A sum of squares for a Heisenberg magnet on a tree of five sites

Site i has spin sᵢ and spin vector Sᵢ (ħ = 1). Enclose the lowest eigenvalue E₀ of
  (a) H = S₁·S₂ + S₂·S₃ + S₂·S₄ + S₄·S₅, with all spins 1/2
  (b) H = 4S₁·S₂ + 4S₂·S₃ + 3S₂·S₄ + S₄·S₅, with all spins 1/2

Bounds are rounded outwards (lower ones down, upper ones up). Percentages come from the rounded numbers as printed.

(a) The aim is to write the energy as a constant plus squares A†A, whose means cannot be negative. Write [i j] for 4Sᵢ·Sⱼ. For spins ½, [i j]² = 3 − 2[i j] and [i j][j k] + [j k][i j] = 2[i k]. H is unchanged by the site permutation (1 3). Average the ground state over the group that this generates, and write ≃ between operators that then have equal means. Let K = 4H ≃ 2[1 2] + [2 4] + [4 5], and take
  A₁ = [2 4] + 2[2 5]
    A₁² = 15 − 2[2 4] + 4[4 5] − 8[2 5]
  A₂ = 8 + 2[1 2] + 2[2 3] + [2 4]
    A₂² = 91 + 24[1 2] + 24[2 3] + 14[2 4] + 8[1 3] + 4[1 4] + 4[3 4] ≃ 91 + 48[1 2] + 14[2 4] + 8[1 3] + 8[1 4]
  A₃ = 6 + [2 4] + 2[4 5]
    A₃² = 51 + 10[2 4] + 16[4 5] + 4[2 5]
Let W = 5A₁² + 10A₂² + 11A₃², and compare it with the energy term by term:
operator | coefficient in W | in 240K
[1 2] | 10·48 = 480 | 480
[2 4] | 5·(−2) + 10·14 + 11·10 = 240 | 240
[4 5] | 5·4 + 11·16 = 196 | 240
[2 5] | 5·(−8) + 11·4 = 4 | 0
[1 3] | 10·8 = 80 | 0
[1 4] | 10·8 = 80 | 0
1 | 5·15 + 10·91 + 11·51 = 1546 | 0
So 240K ≃ W − 1546 + 44[4 5] − 4[2 5] − 80[1 3] − 80[1 4]. As ⟨W⟩ ≥ 0 and each bracket is −3 or 1, 4E₀ ≥ (−1546 − 132 − 4 − 80 − 80)/240 = −7.675.

For an upper bound, take −2a + 2b + c, where a = (1,2)(4,5), b = (2,3)(4,5), c = (1,5)(2,4) are products of singlets (↑↓ − ↓↑)/√2, with the free spin up. Between two of them, Sᵢ·Sⱼ is −3/4 or 3/4 times the overlap if their bonds link i to j in an odd or even number of steps, and otherwise 0. So
  ⟨a|H|a⟩ = (3/4)(−1 − 1) = −3/2
  ⟨a|b⟩ = −1/2, ⟨a|H|b⟩ = (−3/8)(−1 − 1 − 1) = 9/8
  ⟨a|c⟩ = −1/2, ⟨a|H|c⟩ = (−3/8)(−1 − 1 − 1) = 9/8
  ⟨b|H|b⟩ = (3/4)(−1 − 1) = −3/2
  ⟨b|c⟩ = 1/4, ⟨b|H|c⟩ = (3/16)(−1 − 1 − 1 − 1) = −3/4
  ⟨c|H|c⟩ = (3/4)(−1) = −3/4
and ⟨H⟩ = [4·(−3/2) − 8·(9/8) − 4·(9/8) + 4·(−3/2) + 4·(−3/4) − 3/4]/[4 − 8·(−1/2) − 4·(−1/2) + 4 + 4·(1/4) + 1] = −117/64 ≤ −1.8281.

Hence −1.9188 ≤ E₀ ≤ −1.8281, a gap of 5.0% of the trial energy's depth below the spectrum's mean (at 0). Numerically (uncertified) E₀ ≈ −1.8546, so the lower bound has 71% of the slack.

(b) Average as before. Let K = 4H ≃ 8[1 2] + 3[2 4] + [4 5], and take
  A₁ = 10 − 3[1 4] + [1 5] + 3[4 5]
    A₁² = 157 − 72[1 4] + 36[4 5]
  A₂ = 7 + [1 2] + 2[2 3] + [2 4]
    A₂² = 67 + 12[1 2] + 20[2 3] + 12[2 4] + 4[1 3] + 2[1 4] + 4[3 4] ≃ 67 + 32[1 2] + 12[2 4] + 4[1 3] + 6[1 4]
Let W = A₁² + 12A₂²:
operator | in W | in 48K
[1 2] | 12·32 = 384 | 384
[2 4] | 12·12 = 144 | 144
[4 5] | 36 | 48
[1 4] | −72 + 12·6 = 0 | 0
[1 3] | 12·4 = 48 | 0
1 | 157 + 12·67 = 961 | 0
So 48K ≃ W − 961 + 12[4 5] − 48[1 3]. Thus 4E₀ ≥ (−961 − 36 − 48)/48 = −1045/48 ≥ −21.7709.

For an upper bound, take −a + 2b − 2c + d, where a = (1,2)(3,4), b = (2,3)(4,5), c = (1,2)(4,5), d = (1,5)(2,4). So
  ⟨a|H|a⟩ = (3/4)(−4) = −3
  ⟨a|b⟩ = 1/4, ⟨a|H|b⟩ = (3/16)(−4 − 4 + 3 − 1) = −9/8
  ⟨a|c⟩ = −1/2, ⟨a|H|c⟩ = (−3/8)(−4 − 1) = 15/8
  ⟨a|d⟩ = 1/4, ⟨a|H|d⟩ = (3/16)(−4 + 4 − 3 − 1) = −3/4
  ⟨b|H|b⟩ = (3/4)(−4 − 1) = −15/4
  ⟨b|c⟩ = −1/2, ⟨b|H|c⟩ = (−3/8)(−4 − 4 − 1) = 27/8
  ⟨b|d⟩ = 1/4, ⟨b|H|d⟩ = (3/16)(−4 − 4 − 3 − 1) = −9/4
  ⟨c|H|c⟩ = (3/4)(−4 − 1) = −15/4
  ⟨c|d⟩ = −1/2, ⟨c|H|d⟩ = (−3/8)(−4 − 3 − 1) = 3
  ⟨d|H|d⟩ = (3/4)(−3) = −9/4
and ⟨H⟩ = [−3 − 4·(−9/8) + 4·(15/8) − 2·(−3/4) + 4·(−15/4) − 8·(27/8) + 4·(−9/4) + 4·(−15/4) − 4·3 − 9/4]/[1 − 4·(1/4) + 4·(−1/2) − 2·(1/4) + 4 − 8·(−1/2) + 4·(1/4) + 4 − 4·(−1/2) + 1] = −31/6 ≤ −5.1666.

Hence −5.4428 ≤ E₀ ≤ −5.1666, a gap of 5.3% of the trial energy's depth below the spectrum's mean (at 0). Numerically E₀ ≈ −5.1716, so the lower bound has 98% of the slack.